Quantum bond vibrations in a C₁₆H₁₀⁻ skeleton with one four-membered ring, one five-membered ring, one six-membered ring and one seven-membered ring

In a Su–Schrieffer–Heeger model without Coulomb terms, 17 π electrons in all, each of spin ½, move on 16 carbon atoms, bonded along 1–2–3–4–5–6–7–8–9–3, 1–4, 7–12–13–14–15–16–11–12, 8–10–11. The one-electron matrix h has −t on each of the 19 bonds, and each t is the coordinate of its own untruncated oscillator, with the potential (t − 1)²/κ and the quantum ω. In units of an unstrained bond's hopping, κ = 0.4 and ω = 0.1. Enclose the ground energy E, counted from the free oscillators' zero-point energy.

Bounds are rounded outwards (lower ones down, upper ones up), and both terms of a bond's energy are rounded so as to lower it. The tables' gaps come from the printed numbers.

At t = 1, det(x + h) = (x − 1)(x + 1)(x¹⁴ − 18x¹² + 123x¹⁰ − 2x⁹ − 399x⁸ + 16x⁷ + 629x⁶ − 36x⁵ − 440x⁴ + 32x³ + 101x² − 12x − 4). The occupied Hückel levels are −2.504, −2.235, −1.697, −1.463, −1.139, −1.000, −0.440, −0.369, 0.157, the last singly, which before rounding give −21.539. A Lewis structure that doubles 1–2, 3–9, 4–5, 6–7, 8–10, 11–16, 12–13, at t = 1.4, gives E ≤ −7·2.4 = −16.8.

At any geometry the electrons' energy is at least −tr|X| + μ, with X = h − μ, and tr|X| ≤ tr(A + XA⁻¹X)/2 for every matrix A > 0. That is quadratic in the t's, so H lies above a set of softened harmonic oscillators. For μ = 0 and a diagonal A, each atom adds −A/2. A bond gains −ct², with c the mean of 1/A on its two atoms, and its ground energy is −c/(1 − κc) + (ω/2)(√(1 − κc) − 1).
A = 1.9, as in McClelland's bound, gives E ≥ −16·0.95 − 19(0.6667 + 0.0056) = −27.9737. Better, take A = 1.8 on the ten atoms with two bonds and 2.2 on the six atoms with three bonds:
five bonds of type 2–2: c = 5/9, 1 − κc = 7/9, energy −0.7143 − 0.006
ten bonds of type 2–3: c = 50/99, 1 − κc = 79/99, energy −0.633 − 0.0054
four bonds of type 3–3: c = 5/11, 1 − κc = 9/11, energy −0.5556 − 0.0048
So E ≥ −(10·1.8 + 6·2.2)/2 − 5·0.7203 − 10·0.6384 − 4·0.5604 = −27.8271.

From above, relaxing the bonds to t = 1 + κp, with p the bond order, moves the levels to −3.05, −2.71, −2.10, −1.83, −1.43, −1.24, −0.57, −0.51, 0.22, at an elastic cost of 2.550. From the unrounded levels, that determinant gives E ≤ −24.076, and mixing in states with one phonon and one electron–hole pair gives E ≤ −24.122 (30 ms). The tables give upper minus lower bound relative to the upper bound's gain over Hückel, here 2.583. The choice A = |X|, with μ at the Fermi level, makes the inequality exact at one geometry, but here μ lies on the half-filled level, so |X| is singular. The first two rows are worked above, and the last bound is a separate certificate with a full matrix A.
A | E ≥ | gap
a number | −27.9737 | 149%
by number of bonds | −27.8271 | 143%
optimized (20 ms) | −24.396 | 11%

The optimized A leaves frequencies of 0.40 to 0.91 times ω. Against the determinant it loses 0.320, 32% of that in the potential's minimum and 68% in zero-point energy, while the phonon admixture gains 0.046. Uncertified:
bonds | relaxed t | mean t in the lower bound
1–2, 13–14 | 1.28 | 1.28
1–4, 7–8, 7–12 | 1.19 | 1.19
2–3 | 1.17 | 1.16
3–4 | 1.11 | 1.11
3–9 | 1.31 | 1.30
4–5 | 1.27 | 1.26
5–6 | 1.25 | 1.25
6–7, 12–13 | 1.23 | 1.23
8–9 | 1.18 | 1.19
8–10 | 1.26 | 1.25
10–11, 11–16 | 1.22 | 1.22
11–12 | 1.20 | 1.20
14–15 | 1.24 | 1.24
15–16 | 1.29 | 1.29

one change | range of relaxed t | E ≥, optimized A | E ≤ | gap
ω = 0.03 | as above | −24.231 | −24.091 | 5.5%
ω = 0.3 | as above | −24.784 | −24.199 | 22%
ω = 0.5 | as above | −25.128 | −24.262 | 32%
ω = 1 | as above | −25.908 | −24.384 | 54%
κ = 0.1 | 1.03 to 1.08 | −22.291 | −22.184 | 17%
κ = 0.2 | 1.06 to 1.15 | −22.998 | −22.830 | 13%
κ = 0.3 | 1.08 to 1.23 | −23.698 | −23.476 | 11%
κ = 1.2 | 1.26 to 2.02 | −29.996 | −29.325 | 8.6%
κ = 1.5 | 1.31 to 2.30 | −32.122 | −31.296 | 8.5%